Order of two Bloch levels at A in a tetragonal lattice with space group P4/mmm

A particle in the infinite continuum has H = −∇² + V, with

V = 0.2 C₁ + 0.2 C₂
C₁ = cos z
C₂ = cos x cos 2z + cos y cos 2z

The coordinates are the phases bᵢ·r of the cell's reciprocal basis, so ∇² = ∂x² + ∂y² + 0.25∂z², with energies in units of ħ²b₁²/2m. Reciprocal vectors G = (h, j, l) have integer entries, and |G|² = h² + j² + 0.25l².

At Bloch vector k = (1/2, 1/2, 1/2), sector A is even under (x, y, z) → (−x, y, z) and (−y, −x, z), and odd under (x, y, −z). Sector B is odd under (−y, −x, z), (x, y, −z) and (y, x, −z). Bound their lowest levels, E_A and E_B, and Δ = E_B − E_A.

Bounds are rounded outwards (lower ones down, upper ones up). Percentages and bounds on Δ come from the printed numbers.

Term by term, V ≥ v = −(0.2×1 + 0.2×2) = −0.6.

Sector A has symmetrized waves of kinetic energy 0.5625, 1.0625, 2.0625, …, of which nine are needed.

function | kinetic energy t | mean square
f₁ = cos(x/2) cos(y/2) sin(z/2) | 0.5625 | 1/8
f₂ = cos(x/2) cos(y/2) sin(3z/2) | 1.0625 | 1/8
f₃ = cos(x/2) cos(y/2) sin(5z/2) | 2.0625 | 1/8
f₄ = cos(3x/2) cos(y/2) sin(z/2) + cos(x/2) cos(3y/2) sin(z/2) | 2.5625 | 1/4
f₅ = cos(3x/2) cos(y/2) sin(3z/2) + cos(x/2) cos(3y/2) sin(3z/2) | 3.0625 | 1/4
f₆ = cos(x/2) cos(y/2) sin(7z/2) | 3.5625 | 1/8
f₇ = cos(3x/2) cos(y/2) sin(5z/2) + cos(x/2) cos(3y/2) sin(5z/2) | 4.0625 | 1/4
f₈ = cos(x/2) cos(y/2) sin(9z/2) | 5.5625 | 1/8
f₉ = cos(3x/2) cos(y/2) sin(9z/2) + cos(x/2) cos(3y/2) sin(9z/2) | 7.5625 | 1/4

C₁f₁ = −(1/2) f₁ + (1/2) f₂
C₂f₁ = −(1/2) f₂ + (1/2) f₃ − (1/4) f₅ + (1/4) f₇
Vf₁ = −0.1 f₁ + 0.1 f₃ − 0.05 f₅ + 0.05 f₇
C₁f₃ = (1/2) f₂ + (1/2) f₆
C₂f₃ = (1/2) f₁ + (1/4) f₄ + (1/2) f₈ + (1/4) f₉
Vf₃ = 0.1 f₁ + 0.1 f₂ + 0.05 f₄ + 0.1 f₆ + 0.1 f₈ + 0.05 f₉

So f₁ has energy θ = 0.5625 − 0.1 = 0.4625, and squared couplings (after normalization) w₃ = 0.1² = 0.01, w₅ = 0.05²×2 = 0.005 and w₇ = 0.05²×2 = 0.005. Orthogonal to f₁ and f₃, H ≥ t + v ≥ 1.0625 − 0.6 = 0.4625. So E = 0.4476 is a lower bound if the Schur complement of H − E on f₁ and f₃ is nonnegative. Each other function lowers that by at most the product of its couplings over t + v − E, which leaves 1/8 × [[a, b], [b, c]], with
a = 0.0149 − 0.005/2.0149 − 0.005/3.0149 ≥ 0.01076
c = 1.6149 − 0.01/0.0149 − 0.005/1.5149 − 0.01/2.5149 − 0.01/4.5149 − 0.005/6.5149 ≥ 0.93349
b = 0.1
As a > 0 and ac ≥ b², E_A ≥ 0.4476. From above, f₁ + u f₃ has energy (0.4625 + 0.2 u + 2.0625 u²)/(1 + u²), and u = −0.062 gives E_A ≤ 0.4563.

Sector B starts at t = 0.5625, 1.0625, 2.0625, …, of which seven are needed.

function | t | mean square
g₁ = sin(x/2 + y/2) sin(z/2) | 0.5625 | 1/4
g₂ = sin(x/2 + y/2) sin(3z/2) | 1.0625 | 1/4
g₃ = sin(x/2 + y/2) sin(5z/2) | 2.0625 | 1/4
g₄ = sin(3x/2 + y/2) sin(z/2) + sin(x/2 + 3y/2) sin(z/2) | 2.5625 | 1/2
g₅ = sin(3x/2 + y/2) sin(3z/2) + sin(x/2 + 3y/2) sin(3z/2) | 3.0625 | 1/2
g₆ = sin(3x/2 + y/2) sin(5z/2) + sin(x/2 + 3y/2) sin(5z/2) | 4.0625 | 1/2
g₇ = sin(3x/2 + y/2) sin(7z/2) + sin(x/2 + 3y/2) sin(7z/2) | 5.5625 | 1/2

C₁g₁ = −(1/2) g₁ + (1/2) g₂
C₂g₁ = −(1/4) g₅ + (1/4) g₆
Vg₁ = −0.1 g₁ + 0.1 g₂ − 0.05 g₅ + 0.05 g₆
C₁g₂ = (1/2) g₁ + (1/2) g₃
C₂g₂ = −(1/4) g₄ + (1/4) g₇
Vg₂ = 0.1 g₁ + 0.1 g₃ − 0.05 g₄ + 0.05 g₇

Here θ = 0.5625 − 0.1 = 0.4625, and w₂ = 0.1² = 0.01, w₅ = 0.05²×2 = 0.005 and w₆ = 0.05²×2 = 0.005. Keeping g₁ and g₂, with E = 0.441 below 2.0625 − 0.6:
a = 0.0215 − 0.005/2.0215 − 0.005/3.0215 ≥ 0.0173
c = 0.6215 − 0.01/1.0215 − 0.005/1.5215 − 0.005/4.5215 ≥ 0.6073
b = 0.1
As a > 0 and ac ≥ b², E_B ≥ 0.441. From above, g₁ + u g₂ has energy (0.4625 + 0.2 u + 1.0625 u²)/(1 + u²), and u = −0.16 gives E_B ≤ 0.447.

So far −0.0153 ≤ Δ ≤ −0.0006, which already puts B lower. Now let P project on a sector's n functions of least kinetic energy, listed above or not. Ritz's upper bound ignores the rest. Schur's lower bound keeps the couplings to them, but lowers V to −0.6 among them. Aronszajn's lowers W = V + 0.6 ≥ 0 to WP(PWP)⁻¹PW, and also bounds the second level, which Temple's inequality needs.

sector | n | Ritz (upper) | Schur | Aronszajn | Temple | (upper − best lower)/splitting | time
A | 1 | 0.463 | 0.448 | 0.448 | no bound | 148% | 5 ms
A | 3 | 0.4563 | 0.4520 | 0.4520 | 0.4389 | 42% | 5 ms
A | 7 | 0.452798 | 0.452774 | 0.452775 | 0.452605 | 0.23% | 6 ms
A | 16 | 0.45277795 | 0.45277734 | 0.45277734 | 0.45276894 | 0.0060% | 6 ms
A | 37 | 0.45277739 | 0.45277737 | 0.45277737 | 0.45277736 | 0.00020% | 7 ms
B | 1 | 0.463 | 0.360 | 0.370 | 0.276 | 918% | 5 ms
B | 3 | 0.4462 | 0.4419 | 0.4420 | 0.4298 | 41% | 4 ms
B | 7 | 0.4442 | 0.4423 | 0.4423 | 0.4354 | 19% | 5 ms
B | 16 | 0.4426473 | 0.4426446 | 0.4426446 | 0.4426195 | 0.027% | 6 ms
B | 37 | 0.44264495 | 0.44264483 | 0.44264483 | 0.44264315 | 0.0012% | 9 ms

Hence −0.01013256 ≤ Δ ≤ −0.01013242, and B is lower. Among all the levels at this k (uncertified), E_A is band 4 and E_B is shared by bands 2 and 3.

First-order perturbation theory gives Δ = 0, missing the splitting. Second order gives 0.4625 − 0.01/1.5 − 0.005/2.5 − 0.005/3.5 ≈ 0.45240 for A, which is provably too low, by about 3.7% of |Δ|. For B it gives 0.4625 − 0.01/0.5 − 0.005/2.5 − 0.005/3.5 ≈ 0.43907, which is provably too low, by about 35% of |Δ|.

Against E_A ≈ 0.45277738, at n = 7 the Ritz value, 0.45279792, is 0.00002054 too high and the Schur bound, 0.45277491, is 0.00000247 too low. The omitted part of the state has mean kinetic energy 5.8 and mean potential −0.03 (uncertified), where the bound assumes −0.6. Giving every omitted function the least of their kinetic energies, 4.5625, makes the Schur bound 0.45276530, which multiplies its error by 4.9.